Two-electron density-matrix bounds for CH₃PH₂⁺, (5e, 5o)

The model geometry is Cs, with these bond lengths in Å: C–P 1.79; C–H1, C–H3 1.10; C–H2 1.10; P–H4, P–H5 1.41. Angles: H2–C–P 109°, H1–C–P 110°, H4–P–C 115°. Dihedrals: H2–C–P–H4 −64°, H1–C–P–H4 55°, H3–C–P–H4 177°. H is the Coulomb Hamiltonian of 5 electrons in the 5 natural orbitals of a ²A′ CASSCF/cc-pVDZ solution, with 10 inner orbitals (8 a′, 2 a″) kept full. This finite model is defined by its integrals in double precision, and its lower bounds say nothing about the continuum.

Orbitals (Cs labels; main atomic weights):
1 (a′): σ(C–H1, C–H3); H1/H3 1s 42%, C 2p 34%
2 (a″): σ(C–H1, C–H3); C 2p 59%, H1/H3 1s 39%
3 (a′): on P; P 3p 82%, P 3s 9%
4 (a′): σ*(C–H1, C–H3); H1/H3 1s 53%, C 2s 24%
5 (a″): σ*(C–H1, C–H3); H1/H3 1s 58%, C 2p 38%

The determinant Φ with occupations |22100⟩ and unpaired spins up lies at −381.2191 hartree. E is H's lowest doublet eigenvalue, in millihartree (mEh) from there, and −E will be called the correlation energy. How closely does each positivity condition bound E, and what does it forbid?

Energy bounds are rounded outwards (lower ones down, upper ones up). The gaps and percentages that follow come from the printed numbers, and are rounded down where marked ≥.

⟨H⟩ is linear in the one- and two-electron density matrices (the moments), so its minimum under conditions that every state obeys is a lower bound, here certified in interval arithmetic. The minimizing moments are called the optimum. With annihilators a, occupations n = a†a and their total N, ⟨B†B⟩ ≥ 0 for any linear combination B of monomials aa (D), a†a† (Q) or a†a (G). For aaa (T1) or a†aa (T2), the three-electron terms cancel in ⟨B†B + BB†⟩ ≥ 0. With S_z = S = 1/2, the sum rules are ⟨X(N↑ − 3)⟩ = ⟨X(N↓ − 2)⟩ = ⟨XS₊⟩ = 0 for X = 1 or a†a. They fix 3 ↑↑, 6 ↑↓ and 1 ↓↓ electron pairs, and 1, 6 and 3 hole pairs. The 249 distinct moments fill blocks of these sizes.
operators | A′ | A″
D, Q, ΔS_z = 0 | 13 | 12
D, Q, ΔS_z = ±1 | 4 | 6
G, ΔS_z = 0 | 26 | 24
G, ΔS_z = ±1 | 13 | 12
T1, ΔS_z = ±1/2 | 24 | 26
T1, ΔS_z = ±3/2 | 4 | 6
T2, ΔS_z = ±1/2 | 87 | 88
T2, ΔS_z = ±3/2 | 24 | 26

H couples Φ by V = 165 mEh to a function with occupations |11111⟩ that lies Δ = 2146 above it, so those two alone reach about Δ/2 − √(V² + Δ²/4) = −13. Full CI (39 ²A′ functions) gives a state Ψ with the leading weights |22100⟩ 0.982, |11111⟩ 0.0075, |20102⟩ 0.0044, |02120⟩ 0.0037, |20120⟩ 0.0013, |02102⟩ 0.00065 and occupations 1.984, 1.981, 1.000, 0.018, 0.018. Ψ proves E ≤ −33.6798 and is numerically exact, so a lower bound's gap to that is its own slack. Among cheaper upper bounds, CISD (24 functions) gives −33.36 and CISDT (36 functions) gives −33.38, with excitations counted by orbital occupations.

In the ladder, Pauli caps each spin orbital at one electron. An eigenvalue is the least value of a condition's mean square over B with coefficients of norm 1, and the last column has those below −10⁻⁵ of the next two conditions, at each optimum.
conditions | E ≥ | gap | gap over −E | seconds | eigenvalues
D | −923 | 889.3202 | 2641% | 0.02 | Q −1.5, G −3.8
D+Pauli | −602 | 568.3202 | 1687% | 0.02 | Q −0.96, G −2.0
DQ | −72.1 | 38.4202 | 114% | 0.03 | G −0.12, T1 −0.050
DG | −35.301 | 1.6212 | 4.8% | 0.05 | Q −0.0077, T1 −0.0078
DQG | −34.620 | 0.9402 | 2.8% | 0.06 | T1 −0.0010, T2 −0.0018
DQG+T1 | −33.7349 | 0.0551 | 0.16% | 0.1 | T2 −0.00010
DQG+T2 | −33.6839 | 0.0041 | 0.012% | 0.5 | –
DQG+T1+T2 | −33.6838 | 0.0040 | 0.012% | 0.5 | –

D alone lets orbital 2 [σ(C–H1, C–H3)] hold 2.46 electrons, and Pauli closes 36% of the D gap.

The D+Pauli optimum violates Q, for example on orbitals 1, 2 [σ(C–H1, C–H3)]. Take B₁ = a†₂↑a†₂↓ and B₂ = a†₁↑a†₁↓.
rounded mean of | Ψ | D+Pauli
B₁†B₁ = (1−n₂↑)(1−n₂↓) = 1 − n₂↑ − n₂↓ + n₂↑n₂↓ | 0.006 | 0.605
B₂†B₂ = (1−n₁↑)(1−n₁↓) = 1 − n₁↑ − n₁↓ + n₁↑n₁↓ | 0.004 | 0.299
B₁†B₂ = a₂↓a₂↑a†₁↑a†₁↓ = a†₁↑a†₁↓a₂↓a₂↑ | 0.004 | −1.386
In the last column the cross term's size exceeds the Cauchy–Schwarz limit √(0.605×0.299) = 0.425. For B = B₁ + B₂, ⟨B†B⟩ = 0.605 + 0.299 − 2×1.386 = −1.868, against 0.018 in Ψ. In all, Q closes 93% of the D+Pauli gap. Imposing this 2×2 block alone gives E ≥ −406, or 37% of the gain from Q. All of Q on these 2 orbitals gives E ≥ −196.8, or 76% of that gain.

The DQ optimum violates G, for example on orbitals 1, 2 [σ(C–H1, C–H3)] and 4, 5 [σ*(C–H1, C–H3)]. Take B₁ = a†₅↑a₂↑, B₂ = a†₅↓a₂↓ and B₃ = a†₁↓a₄↓.
rounded mean of | Ψ | DQ
B₁†B₁ = n₂↑(1−n₅↑) = n₂↑ − n₂↑n₅↑ | 0.988 | 0.982
B₂†B₂ = n₂↓(1−n₅↓) = n₂↓ − n₂↓n₅↓ | 0.988 | 0.982
B₃†B₃ = (1−n₁↓)n₄↓ = n₄↓ − n₁↓n₄↓ | 0.006 | 0.018
B₁†B₂ = a†₂↑a₅↑a†₅↓a₂↓ = −a†₂↑a†₅↓a₅↑a₂↓ | 0.001 | 0.000
B₁†B₃ = a†₂↑a₅↑a†₁↓a₄↓ = a†₁↓a†₂↑a₅↑a₄↓ | 0.048 | 0.136
B₂†B₃ = a†₂↓a₅↓a†₁↓a₄↓ = a†₁↓a†₂↓a₅↓a₄↓ | 0.012 | 0.133
For B = B₁ + B₂ − 6B₃, the last column gives ⟨B†B⟩ = 0.982 + 0.982 + 36×0.018 + 2×0.000 − 12×0.136 − 12×0.133 = −0.616, against 1.474 in Ψ. In all, G closes 98% of the DQ gap. Imposing this 3×3 block alone gives E ≥ −65.6, or 17% of the gain from G. All of G on these 4 orbitals gives E ≥ −35.309, or 98% of that gain.

The DG optimum violates Q, for example on orbitals 1 [σ(C–H1, C–H3)] and 4 [σ*(C–H1, C–H3)]. Take B₁ = a†₄↑a†₄↓ and B₂ = a†₁↑a†₁↓.
rounded mean of | Ψ | DG
B₁†B₁ = (1−n₄↑)(1−n₄↓) = 1 − n₄↑ − n₄↓ + n₄↑n₄↓ | 0.9873 | 0.9893
B₂†B₂ = (1−n₁↑)(1−n₁↓) = 1 − n₁↑ − n₁↓ + n₁↑n₁↓ | 0.0044 | 0.0033
B₁†B₂ = a₄↓a₄↑a†₁↑a†₁↓ = a†₁↑a†₁↓a₄↓a₄↑ | −0.0608 | −0.0738
In the last column the cross term's size exceeds the Cauchy–Schwarz limit √(0.9893×0.0033) = 0.0571. For B = B₁ + 10B₂, ⟨B†B⟩ = 0.9893 + 100×0.0033 − 20×0.0738 = −0.1567, against 0.2113 in Ψ. In all, Q closes 42% of the DG gap. Imposing this 2×2 block alone gives E ≥ −35.076, or 33% of the gain from Q. All of Q on these 2 orbitals gives E ≥ −35.067, or 34% of that gain.

The DQG optimum violates T1, for example on orbitals 1, 2 [σ(C–H1, C–H3)] and 4 [σ*(C–H1, C–H3)]. Take B₁ = a₄↑a₂↓a₂↑ and B₂ = a₄↑a₁↓a₁↑ (braces are anticommutators).
rounded mean of | Ψ | DQG
{B₁†, B₁} = n₂↑n₂↓n₄↑ + (1−n₂↑)(1−n₂↓)(1−n₄↑) = 1 − n₂↑ − n₂↓ − n₄↑ + n₂↑n₂↓ + n₂↑n₄↑ + n₂↓n₄↑ | 0.0081 | 0.0090
{B₂†, B₂} = n₁↑n₁↓n₄↑ + (1−n₁↑)(1−n₁↓)(1−n₄↑) | 0.0020 | 0.0012
{B₁†, B₂} = [n₄↑ + (1−n₄↑)]a†₂↑a†₂↓a₁↓a₁↑ = a†₂↑a†₂↓a₁↓a₁↑ | 0.0039 | 0.0045
In the last column the cross term's size exceeds the Cauchy–Schwarz limit √(0.0090×0.0012) = 0.0033. For B = B₁ − 2B₂, ⟨B†B + BB†⟩ = 0.0090 + 4×0.0012 − 4×0.0045 = −0.0042, against 0.0005 in Ψ. In all, T1 closes 94% of the DQG gap. Imposing this 2×2 block alone gives E ≥ −34.578, or 4.7% of the gain from T1. All of T1 on these 3 orbitals gives E ≥ −34.533, or 9.8% of that gain.

T2 closes 99.6% of the DQG gap. Its eigenvalue −0.0018 at that optimum belongs to B = 0.41 a†₄↑a₅↓a₅↑ − 0.38 a†₁↑a₅↓a₂↑ + 0.30 a†₁↑a₂↓a₂↑ + 0.27 a†₄↓a₅↓a₂↓ − 0.23 a†₅↑a₄↑a₂↓ + …

T2 closes 93% of the DQG+T1 gap. Its eigenvalue −0.00010 at that optimum belongs to B = 0.38 n₅↓a₂↓ − 0.33 a†₄↓a₅↓a₁↓ − 0.31 a†₁↑a₅↑a₁↓ + 0.28 n₅↑a₂↓ + 0.27 n₄↓a₂↓ + …

The optima's moments, here and above, are uncertified. In this selection, n with no arrow counts both spins, and S is an orbital's spin.
rounded mean of | Ψ | DQG+T1+T2 | DQG+T1 | DQG | DQ
n₁ | 1.984 | 1.984 | 1.983 | 1.982 | 1.964
n₂ | 1.981 | 1.981 | 1.981 | 1.981 | 1.964
n₃ | 1.000 | 1.000 | 1.000 | 1.000 | 1.000
n₄ | 0.018 | 0.018 | 0.018 | 0.018 | 0.036
n₅ | 0.018 | 0.018 | 0.018 | 0.019 | 0.036
a†₅↑a†₅↓a₂↓a₂↑ | −0.066 | −0.066 | −0.066 | −0.073 | −0.128
a†₄↑a†₄↓a₁↓a₁↑ | −0.061 | −0.061 | −0.061 | −0.068 | −0.127
a†₄↑a†₄↓a₂↓a₂↑ | −0.036 | −0.036 | −0.036 | −0.034 | −0.029
S₄·S₅ | −0.005 | −0.005 | −0.005 | −0.004 | −0.001
S₁·S₂ | −0.005 | −0.005 | −0.005 | −0.004 | −0.001

So −33.6838 ≤ E ≤ −33.6798. CISD provably holds at least 33.36/34.620 ≥ 96.3% of the correlation energy by DQG, and 33.36/33.6838 ≥ 99.0% by DQG+T1+T2.